The saturation field of the spin-1 Heisenberg J₁–J₃ chain

Each site n ∈ ℤ has a spin Sₙ of length 1 (ħ = 1), and

H = H₀ − h Sᶻ_total, with H₀ = Σₙ [Sₙ·Sₙ₊₁ − 0.75 Sₙ·Sₙ₊₃].

Bracket h_sat, the least h at which the polarized state is a ground state.

Bounds are rounded outwards (lower ones down, upper ones up), but values after ≈ are rounded to the nearest.

The polarized state has ⟨H₀⟩ = 1 − 0.75 × 1 = 0.25 per site. A magnon (one spin lowered by a step) of momentum k costs h + T(k), with T(k) = −0.5 + 2 cos k − 1.5 cos 3k.

With u = cos k, h + T = h − 6u³ + 6.5u − 0.5. This is h at k = 0 and h − 1 at k = π. Over all k, the largest root in h occurs at k ≈ 0.705π. Below it a magnon lowers the energy, so h_sat ≥ h₁ = (9 + 13√13)/18 ≈ 3.104009.

For each spin let ν = s − Sᶻ and β = S⁺/√(2s). Then, summing the quadratic form over sites, H = const + β†(h + T)β + V, with

V = Σₙ [νₙνₙ₊₁ − 0.75 νₙνₙ₊₃ + (h − 0.5) νₙ(νₙ − 1)/2].

Magnons attract through νₙνₙ₊₃, so h₁ might not suffice.

From above, H is the sum of the translates of

K = (1/3) (S₁·S₂ + S₂·S₃ + S₃·S₄) − (3/4) S₁·S₄ − h[(1/4) (Sᶻ₁ + Sᶻ₂ + Sᶻ₃ + Sᶻ₄)],

whose polarized state lies below all its states with 1, 2, 3 and 4 magnons beyond h ≈ 4.2005, 3.488, 2.637 and 1.978 respectively (no larger number needs more than the highest of these), so h_sat ≤ 4.201. Adding to K the best terms that cancel between translates gives 3.10401.

So 3.10400 ≤ h_sat ≤ 3.10401, which is within 0.00001 of h₁. The upper bound comes from K with the best terms added, by a separate certificate that is not printed.

With coupling g on Sₙ·Sₙ₊₃, the cluster S₁…S₅ confirms each h₁ as h_sat to 0.00001:

g | h₁ | reached at
−0.375 | (45 + 17√17)/36 ≈ 3.1970 | k ≈ 0.741π
−1.125 | 3.0708 | k ≈ 0.693π
−1.5 | (−9 + 11√11)/9 ≈ 3.0537 | k ≈ 0.686π
−2.25 | 3.0362 | k ≈ 0.680π
−3 | (−36 + 20√10)/9 ≈ 3.0273 | k ≈ 0.677π